The order of the levels of a cored Dehnen halo

In the continuum in three dimensions, H = −½∇² + V(r) (ħ = 1, unit mass), with V(r) = −0.5(1 + 2r)/(1 + r)². A level's label starts with its number of radial nodes plus one. In what order do the lowest levels come, and how short a proof does each step have?

Bounds are rounded outwards (lower ones down, upper ones up), and each staircase's heights away from the curve that it bounds, sometimes with an extra margin. Gaps between levels come from the printed numbers.

At a fixed energy ε, w = √r times the radial function obeys w″ = Qw in the variable ln r, with Q = (ℓ + ½)² + 2r²(V − ε). By Sturm's theorem its zeros count the sector's levels below ε, and raising Q can only remove zeros. So a staircase above Q can prove that one level is below ε, and a staircase below Q that the next is above. The table lists consecutive levels from a validated integration, with the running number of states, not counting spin. It then gives the gap to the next level, between the middles of their intervals and relative to the lower one's binding energy, a separating ε, and the fewest steps found for the two staircases, with at most 60 each and round radii.

level | E between | states | gap | ε | steps
1s | −0.1417 and −0.1416 | 1 | 49% | −0.09 | 5 + 3
1p | −0.07220 and −0.07219 | 4 | 18% | −0.066 | 13 + 17
2s | −0.05956 and −0.05955 | 5 | 30% | −0.047 | 9 + 4
1d | −0.04142 and −0.04141 | 10 | 8.7% | −0.04 | 24 + 25
2p | −0.03783 and −0.03782 | 13 | 13% | −0.036 | 32 + 26
3s | −0.03282 and −0.03281 | 14 | 20% | −0.028 | 16 + 6
1f | −0.02615 and −0.02614 | 21 | 4.5% | −0.0256 | 31 + 50
2d | −0.02497 and −0.02496 | 26 | 6.8% | −0.0241 | 40 + 56
3p | −0.02326 and −0.02325 | 29 | – | – | –

Two of these pairs of staircases are written out below. On a step of height ±k², let a be k times its length in ln r. Then y = w′/w becomes k(y + k tanh a)/(k + y tanh a) for +k², and k(y − k tan a)/(k + y tan a) for −k². A finite first step starts w at y = k, and the last step adds a zero if it's entered with y < −k. A wall is an infinitely high step, which starts w at zero or ends the count. Each row gives the radius where a step ends, its height (proved in interval arithmetic), a, the new y and the zeros so far. The proof itself uses unrounded a and y.

For 1p < −0.066, Q = 2.25 + 0.132r² − r²/(1 + r)² − 2r³/(1 + r)², and a staircase above Q must give at least one zero:
r | height | a | y | zeros
1.7 | 2.26 | – | 1.503 | 0
2.6 | 0.89 | 0.4008 | 1.159 | 0
3.4 | −0.09 | 0.08048 | 0.8654 | 0
4.2 | −0.88 | 0.1982 | 0.5711 | 0
5 | −1.55 | 0.2171 | 0.2693 | 0
5.9 | −2.08 | 0.2387 | −0.07812 | 0
8.8 | −2.51 | 0.6334 | −1.288 | 0
10 | −1.9 | 0.1762 | −1.840 | 0
11.5 | −0.6 | 0.1083 | −2.593 | 0
13.5 | 2.04 | 0.2290 | −3.842 | 0
16.5 | 7.97 | 0.5665 | −7.926 | 0
25 | 37.6 | 2.548 | 6.750 | 1
∞ | wall | – | – | 1

For 2s > −0.066, Q = 0.25 + 0.132r² − r²/(1 + r)² − 2r³/(1 + r)², and a staircase below Q must give at most one zero:
r | height | a | y | zeros
0.29 | 0.18 | – | 0.4243 | 0
0.54 | 0.03 | 0.1077 | 0.3507 | 0
0.81 | −0.19 | 0.1767 | 0.2386 | 0
1.05 | −0.42 | 0.1682 | 0.1210 | 0
1.3 | −0.68 | 0.1761 | −0.02512 | 0
1.55 | −0.95 | 0.1714 | −0.1947 | 0
1.9 | −1.34 | 0.2357 | −0.4926 | 0
2.25 | −1.72 | 0.2217 | −0.8612 | 0
2.75 | −2.25 | 0.3010 | −1.615 | 0
3.5 | −2.98 | 0.4163 | −4.055 | 0
10 | −4.79 | 2.298 | −0.5169 | 1
11.5 | −3.91 | 0.2764 | −1.164 | 1
13 | −2.61 | 0.1981 | −1.740 | 1
14.5 | −0.73 | 0.09330 | −2.248 | 1
16.5 | 1.74 | 0.1704 | −2.844 | 1
20 | 5.96 | 0.4696 | −3.623 | 1
∞ | 15.86 | – | k ≈ 3.982 | 1

For 3s < −0.028, Q = 0.25 + 0.056r² − r²/(1 + r)² − 2r³/(1 + r)², and a staircase above Q must give at least three zeros:
r | height | a | y | zeros
0.69 | 0.3 | – | 0.5477 | 0
1.15 | −0.1 | 0.1615 | 0.3870 | 0
1.55 | −0.6 | 0.2312 | 0.1831 | 0
1.9 | −1.1 | 0.2135 | −0.04273 | 0
2.4 | −1.6 | 0.2955 | −0.4322 | 0
3.1 | −2.3 | 0.3881 | −1.191 | 0
6.6 | −3.3 | 1.373 | 4.518 | 1
8.3 | −8 | 0.6482 | 1.075 | 1
10.5 | −9.9 | 0.7398 | −1.370 | 1
25 | −11.9 | 2.993 | −0.8038 | 2
27.5 | −9.5 | 0.2938 | −1.885 | 2
31 | −5 | 0.2679 | −3.251 | 2
35 | 1.8 | 0.1628 | −4.983 | 2
41 | 15.3 | 0.6189 | −9.472 | 2
56 | 66.8 | 2.548 | 9.655 | 3
∞ | wall | – | – | 3

For 1f > −0.028, Q = 12.25 + 0.056r² − r²/(1 + r)² − 2r³/(1 + r)², and a staircase below Q must give no zeros:
r | height | a | y | zeros
7.7 | 2.72 | – | 1.649 | 0
10.5 | 0.08 | 0.08773 | 1.108 | 0
13 | −1.57 | 0.2676 | 0.6156 | 0
26 | −2.82 | 1.164 | −1.773 | 0
33 | 0.95 | 0.2324 | −2.652 | 0
∞ | 10.11 | – | k ≈ 3.180 | 0